Handy–Bessis bounds for the asymmetric double well 2x⁶ + 0.5x³ − 10x²

A particle on the whole line has H = ½p² + V, with V = 2x⁶ + 0.5x³ − 10x² and ħ = m = 1. V has a local minimum of −9.36 at x ≈ −1.16; a local minimum of −7.90 at x ≈ 1.11; a local maximum of 0 at x = 0. Bound the lowest level, E₀.

Bounds, including derived ones, are rounded outwards (lower ones down, upper ones up). Widths come from the printed numbers.

The lowest state has no node, so μₜ = ∫xᵗψ dx are the moments of a positive measure. For a test function h, (H − E)h = R with
  R = −0.5h″ + (2x⁶ + 0.5x³ − 10x² − E)h.
At E = E₀, ∫Rψ dx = 0. Taking h = xᵗ gives
  2μₜ₊₆ + 0.5μₜ₊₃ − 10μₜ₊₂ − Eμₜ − 0.5t(t − 1)μₜ₋₂ = 0
With μ₀ = 1, in terms of E, μ₁, μ₂, μ₃, μ₄ and μ₅,
  μ₆ = 0.5E + 5μ₂ − 0.25μ₃
  μ₇ = 0.5Eμ₁ + 5μ₃ − 0.25μ₄
  μ₈ = 0.5 + 0.5Eμ₂ + 5μ₄ − 0.25μ₅
  μ₉ = (−2E + 24μ₁ − 20μ₂ + μ₃ + 8Eμ₃ + 80μ₅)/16

Their Hankel matrix must be positive. For instance,
  μ₄μ₆ − μ₅² = 0.5Eμ₄ + 5μ₂μ₄ − 0.25μ₃μ₄ − μ₅² ≥ 0
  μ₆μ₈ − μ₇² = (4E + 40μ₂ + 4E²μ₂ − 2μ₃ + 40Eμ₄ − 2Eμ₅ − 4E²μ₁² − 80Eμ₁μ₃ + 4Eμ₁μ₄ + 40Eμ₂² − 2Eμ₂μ₃ + 400μ₂μ₄ − 20μ₂μ₅ − 400μ₃² + 20μ₃μ₄ + μ₃μ₅ − μ₄²)/16 ≥ 0
Where that fails, some h has R > 0, which the integral above forbids at E₀. At E = −7,
  h = x⁶ − 7x⁴ − 2x³ + 13x² + 9x + 3.7
  h″ = 30x⁴ − 84x² − 12x + 26
  R = 2x¹² − 14x¹⁰ − 3.5x⁹ + 16x⁸ + 14.5x⁷ + 83.4x⁶ + 26.5x⁵ − 189.5x⁴ − 102.15x³ + 96x² + 69x + 12.9
R is positive, with minimum 0.79 at x ≈ −1.15. As h > 0 too, the local energy E + R/h exceeds E, and E₀ > −7 (Barta).
At E = −1,
  h = x⁸ − 10x⁶ + 32x⁴ − 26x² − 15
  h″ = 56x⁶ − 300x⁴ + 384x² − 52
  R = 2x¹⁴ − 20x¹² + 0.5x¹¹ + 54x¹⁰ − 5x⁹ + 49x⁸ + 16x⁷ − 388x⁶ − 13x⁵ + 442x⁴ − 7.5x³ − 68x² + 11
R is positive, with minimum 7.9 at x ≈ 0.305. Here h changes sign at x ≈ ±1.49. Kept only where h < 0, so that hR < 0, the test function is a trial state of energy below E, so E₀ < −1.
The table has the best bounds found as more moments are used, each with an exactly checked h. Diagonalization guides the search for E. The interval's width is relative to the first excitation energy, E₁ − E₀ ≈ 1.17.

moments up to | matrix size | E₀ | width | seconds
x⁶ | 4 | ≥ −9.39 | — | 0.02
x⁸ | 5 | ≥ −9.39 | — | 0.02
x¹⁰ | 6 | ≥ −8.91 | — | 0.03
x¹² | 7 | [−6.51, 0.53] | 6.0 | 0.04
x¹⁴ | 8 | [−6.47, −2.27] | 3.6 | 0.04
x¹⁶ | 9 | [−6.00, −3.43] | 2.2 | 0.06
x²⁰ | 11 | [−5.38, −4.88] | 0.43 | 0.07
x²⁴ | 13 | [−5.194, −5.07] | 0.11 | 0.1
x²⁸ | 15 | [−5.170, −5.147] | 0.020 | 0.2
x³² | 17 | [−5.1551, −5.1507] | 0.0038 | 0.2
x⁴⁰ | 21 | [−5.15353, −5.153391] | 1.2×10⁻⁴ | 0.4

Any positive factor may multiply both the measure and the test function, which changes the recursion. With moments up to x²⁴, and factors scaled to the diagonalized state's size:

factor | E₀ | width
exp(−0.1x²) | [−5.197, −5.09] | 0.091
exp(−0.2x²) | [−5.201, −5.108] | 0.079
exp(−0.6x²) | [−5.198, −5.136] | 0.053
exp(−0.03x⁴) | [−5.186, −5.108] | 0.067
exp(−0.1x⁴) | [−5.172, −5.142] | 0.026
exp(−0.2x⁴) | [−5.1582, −5.1522] | 0.0051

With the factor exp(−0.2x⁴),
  R = −0.5h″ + 0.8x³h′ + (1.68x⁶ + 0.5x³ − 8.8x² − E)h
  1.68μₜ₊₆ + 0.5μₜ₊₃ + 0.8(t − 11)μₜ₊₂ − Eμₜ − 0.5t(t − 1)μₜ₋₂ = 0
At E = −5.4,
  h = x⁸ − 6x⁶ − x⁵ + 7x⁴ + 3x³ + 8.4x² + 1.5x + 1.75
  h′ = 8x⁷ − 36x⁵ − 5x⁴ + 28x³ + 9x² + 16.8x + 1.5
  h″ = 56x⁶ − 180x⁴ − 20x³ + 84x² + 18x + 16.8
  R = 1.68x¹⁴ − 10.08x¹² − 1.18x¹¹ + 9.36x¹⁰ + 2.04x⁹ + 43.012x⁸ + 10.82x⁷ − 95.16x⁶ − 20.4x⁵ + 68.07x⁴ + 15.075x³ − 12.04x² − 0.9x + 1.05
R is positive, with minimum 0.032 at x ≈ −1.11. Also h > 0, so E₀ > −5.4.

moments up to | E₀ with this factor | width | seconds
x⁶ | ≥ −8.56 | — | 0.02
x⁸ | [−7.35, 0.29] | 6.5 | 0.02
x¹⁰ | [−6.85, −3.05] | 3.2 | 0.03
x¹² | [−6.19, −3.52] | 2.3 | 0.04
x¹⁴ | [−5.36, −3.69] | 1.4 | 0.05
x¹⁶ | [−5.36, −4.97] | 0.33 | 0.06
x²⁰ | [−5.168, −5.114] | 0.046 | 0.09
x²⁴ | [−5.1582, −5.1522] | 0.0051 | 0.1
x²⁸ | [−5.15359, −5.15296] | 5.4×10⁻⁴ | 0.2
x³² | [−5.153464, −5.153404] | 5.1×10⁻⁵ | 0.2
x⁴⁰ | [−5.15342818, −5.15342770] | 4.1×10⁻⁷ | 0.4

Let E* be the lowest level for V = 2x⁶ + 0.25x³ − 10x². With test functions exp(−0.2x⁴) h,
  R = −0.5h″ + 0.8x³h′ + (1.68x⁶ + 0.25x³ − 8.8x² − E)h
  1.68μₜ₊₆ + 0.25μₜ₊₃ + 0.8(t − 11)μₜ₊₂ − Eμₜ − 0.5t(t − 1)μₜ₋₂ = 0
  μ₆ = (100E + 880μ₂ − 25μ₃)/168
  μ₇ = (100Eμ₁ + 800μ₃ − 25μ₄)/168
  μ₈ = (100 + 100Eμ₂ + 720μ₄ − 25μ₅)/168
At E = −7.2,
  h = x² + 0.3
  h′ = 2x
  h″ = 2
  R = 1.68x⁸ + 0.504x⁶ + 0.25x⁵ − 7.2x⁴ + 0.075x³ + 4.56x² + 1.16
R is positive, with minimum 0.13 at x ≈ −1.09. Also h > 0, so E* > −7.2.
At E = −2.5,
  h = x⁴ − 2.4x²
  h′ = 4x³ − 4.8x
  h″ = 12x² − 4.8
  R = 1.68x¹⁰ − 4.032x⁸ + 0.25x⁷ − 5.6x⁶ − 0.6x⁵ + 19.78x⁴ − 12x² + 2.4
R is positive, with minimum 0.27 at x ≈ 0.631. Here h changes sign at x ≈ ±1.55, so E* < −2.5.
Moments up to x⁴⁰ put E* in [−4.84722081, −4.84722030], and E* − E₀ in [0.30620689, 0.30620788].